Weighted clusters for the transverse-field Ising ferromagnet on the Cairo pentagonal lattice, J = (−1, −0.3), h = 2

Spins 1/2 with Pauli matrices X, Y, Z sit on the infinite Cairo pentagonal lattice (the dual of the tiling 3².4.3.4). Its 2D cell has six sites (A1, A2, B1 to B4), and B2(0,−1) is B2 shifted by (0,−1) cells. Each cell's ten bonds form two symmetry classes:
class 1, J₁ = −1: A1–B1, A1–B2(0,−1), A1–B3, A1–B4, A2–B1(1,0), A2–B2, A2–B3, A2–B4(1,1) (making a connected net)
class 2, J₂ = −0.3: B1–B2, B3–B4(1,0) (making dimers)
H = Σ J ZᵢZⱼ − h Σ Xᵢ counts each bond once, with h = 2. Bound the ground-state energy per site, e.

Bounds are rounded outwards (lower ones down, upper ones up). Unless stated otherwise, gaps and percentages come from the printed numbers.

Let z₁, z₂ be the means of ⟨ZZ⟩ over each class and x(A), x(B) those of ⟨X⟩ over each letter's sites. Then e = −(4/3)z₁ − 0.1 z₂ − (2/3)x(A) − (4/3)x(B). A site's X term anticommutes with its half of its bonds, of norm 2 at an A site and 1.15 at a B site. Their squares add, so e ≥ −(1/3)√(2² + 2²) − (2/3)√(2² + 1.15²) ≥ −2.4809.

Any state bounds e from above. These repeat a unit along the given cell vectors, perhaps with commuting or disjoint gates on top, so that interval arithmetic can evaluate them on the infinite lattice.
optimized unit | repeated by | e ≤
six unentangled spins | (1,0) (0,1) | −2.1493
six spins with 10 commuting gates exp(−iθSᶻSᶻ), one a bond, in local axes | (1,0) (0,1) | −2.1846
two 12-site clusters | (2,−2) (1,1) | −2.1765
one 12-site cluster joined by three 4-site gates | (1,1) (1,−1) | −2.1911

For Anderson's cluster bound, spread one cell's total couplings, −8 for z₁, −0.6 for z₂, −4 for x(A) and −8 for x(B), over the matching terms in a cluster, to make an operator W. Averaged over its symmetry copies, ⟨W⟩ = 6e in the ground state, so e ≥ λ/6 for its lowest eigenvalue λ. The weights can be tuned, and other terms added with weights that cancel over equivalent places, since neither changes that average. These are six of 48 clusters tried with tuned weights, each the best trade-off of bound and simplicity in its size range, except IV, picked as a weaker contrast:
I, a class-1 bond with three of its five neighbours: A1, B1, B2, A2(−1,0), B2(0,−1)
II, a class-1 bond with its five neighbours: A1, B1, B2, B3, B4, A2(−1,0), B2(0,−1)
III, a class-1 bond with its five neighbours and two further sites: A1, B1, B2, B3, B4, A2(−1,0), B2(0,−1), A2, A1(0,1)
IV, A1 with its four neighbours and four further sites: A1, B1, B3, B4, B2(0,−1), B2, B1(0,−1), B3(−1,0), B4(1,0)
V, A1 with its four neighbours and six further sites: A1, B1, B2(0,−1), B3, B4, B1(0,−1), A2(−1,−1), B3(−1,0), A2(−1,0), B4(1,0), A2(0,−1)
VI, A1 with its four neighbours and eight further sites: A1, B1, B3, B4, B2(0,−1), B2, B1(0,−1), B3(−1,0), B4(1,0), A2, A2(−1,0), A2(0,−1), A2(−1,−1)

The table has certified lower bounds on e, with the number of free weights in brackets. The gap is from a row's best bound to the best trial state's energy, relative to that energy's magnitude, 2.1911.
cluster | sites | bonds by class | equal weights | tuned weights | added pair terms | added three-site terms | gap | seconds
I | 5 | 3+1 | −2.3936 | −2.2762 (5) | −2.2719 (12) | −2.2719 (25) | 3.7% | 0.1
II | 7 | 5+1 | −2.3370 | −2.2418 (9) | −2.2319 (38) | −2.2312 (109) | 1.8% | 2
III | 9 | 8+1 | −2.2945 | −2.2287 (14) | −2.2173 (76) | not run | 1.2% | 7
IV | 9 | 4+4 | −2.3822 | −2.2595 (1) | −2.2386 (7) | −2.2383 (18) | 2.2% | 0.5
V | 11 | 10+3 | −2.2776 | −2.2220 (20) | −2.2129 (129) | not run | 0.99% | 44
VI | 13 | 12+4 | −2.2751 | −2.2158 (4) | −2.2102 (20) | not run | 0.87% | 22
On VI, tuned weights close 71% of the gap from −2.2751 and added pair terms 6.7%. The 7 sites of II beat the 9 of IV by 0.0071.

Number the sites of III from 1 to 9. Each row's terms share its weight evenly.
for | terms | equal weight | mean in a ground state of that W | tuned weight
z₁ | 1–2 | −1 | 0.522 | −2.1
z₁ | 1–4 | −1 | 0.513 | −1.7
z₁ | 1–5 | −1 | 0.420 | −1
z₁ | 1–7 | −1 | 0.420 | −1
z₁ | 2–6 | −1 | 0.442 | −1
z₁ | 3–8 | −1 | 0.491 | −0.3
z₁ | 3–9 | −1 | 0.435 | −0.2
z₁ | 4–8 | −1 | 0.490 | −0.7
z₂ | 2–3 | −0.6 | 0.374 | −0.6
x(A) | 1 | −1 | 0.642 | −3.3
x(A) | 6 | −1 | 0.880 | −0.3
x(A) | 8 | −1 | 0.763 | −0.4
x(A) | 9 | −1 | 0.885 | 0
x(B) | 2 | −1.6 | 0.769 | −3.5
x(B) | 3 | −1.6 | 0.781 | −1
x(B) | 4 | −1.6 | 0.792 | −2.2
x(B) | 5 | −1.6 | 0.903 | −0.7
x(B) | 7 | −1.6 | 0.903 | −0.6
Equal weights let x(B) be 0.769 on site 2 but 0.903 on the equivalent site 5. Tuning gives these two terms the weights −3.5 and −0.70, and both means become 0.847 in a mixture of the tuned W's lowest states. With these rounded weights, interval Cholesky factorization proves W ≥ −13.3768, so e ≥ −2.2295. The table's −2.2287 comes from a separate certificate, with the weights tuned to seven decimals.

That optimum still tells apart operators that the lattice makes equivalent. Added terms equalize the sets (a), (b) and (c) in turn, each the best of up to four tried, using eleven of the 62 further free weights.
set | added terms | mean just before its turn | weight
(a) | Z₂Z₄ | 0.271 | −0.17
(a) | Z₂Z₅ | 0.293 | −0.06
(a) | Z₃Z₄ | 0.254 | −0.1
(a) | Z₄Z₇ | 0.305 | 0.13
(a) | Z₅Z₇ | 0.352 | 0.2
(b) | Y₁Y₆ | −0.046 | 0.01
(b) | Y₁Y₈ | −0.034 | 0.14
(b) | Y₆Y₉ | −0.173 | −0.08
(b) | Y₈Y₉ | −0.160 | −0.07
(c) | Z₁Z₃ | 0.287 | −0.14
(c) | Z₂Z₈ | 0.325 | 0.03
(c) | Z₂Z₉ | 0.291 | −0.24
(c) | Z₃Z₆ | 0.336 | 0.18
(c) | Z₅Z₆ | 0.383 | 0.17
The 18 earlier weights are now −2.24, −1.46, −1.03, −1.13, −1.21, −0.23, −0.2, −0.5, −0.6, −3.54, −0.13, −0.24, −0.09, −4.37, −0.85, −1.86, −0.38, −0.54. With this rounding, W ≥ −13.3339, so e ≥ −2.2224, a gain of 0.0071. With unrounded weights, the three steps bring 36%, 30% and 34% of the gain. The table's −2.2173 comes from a separate certificate, with all 76 free weights tuned to seven decimals.

The best lower bound is the table's entry for VI with added pair terms, whose certificate isn't printed. So −2.2102 ≤ e ≤ −2.1911, which is 0.0418 to 0.0609 below the unentangled state's −2.1493. Quantum Monte Carlo on 864 sites at temperature 1/10 gives an uncertified −2.1939 ± 0.0005, 85% of the way from the lower bound to the upper.
uncertified mean | optimum of cluster VI | best trial state | difference × coefficient in e
z₁ | 0.4071 | 0.4374 | −0.0404
z₂ | 0.2760 | 0.3040 | −0.0028
x(A) | 0.7643 | 0.7229 | 0.0276
x(B) | 0.8477 | 0.8217 | 0.0347
The last column adds up to 0.0191, which is cluster VI's gap.

Retuning cluster V, without added terms, at other values of h gives these bounds, beside its uncertified means:
h | e ≥ | z₁ | z₂ | x(A) | x(B)
0.5 | −1.4800 | 0.97 | 0.95 | 0.13 | 0.22
1 | −1.6204 | 0.87 | 0.82 | 0.28 | 0.42
1.5 | −1.8619 | 0.68 | 0.59 | 0.51 | 0.65
2.5 | −2.6599 | 0.27 | 0.16 | 0.88 | 0.93
3 | −3.1267 | 0.20 | 0.11 | 0.93 | 0.96
4 | −4.0909 | 0.14 | 0.07 | 0.96 | 0.98
Used as a trial state at another h, the original ground state has energy e + (−(1/3)x(A) − (2/3)x(B))(h − 2), which can't be below that row's bound. Since e ≤ −2.1911, h = 3 gives (1/3)x(A) + (2/3)x(B) ≤ (−3.1267 + 2.1911)/(−1) ≤ 0.936 and h = 1.5 gives (1/3)x(A) + (2/3)x(B) ≥ (−1.8619 + 2.1911)/0.5 ≥ 0.658.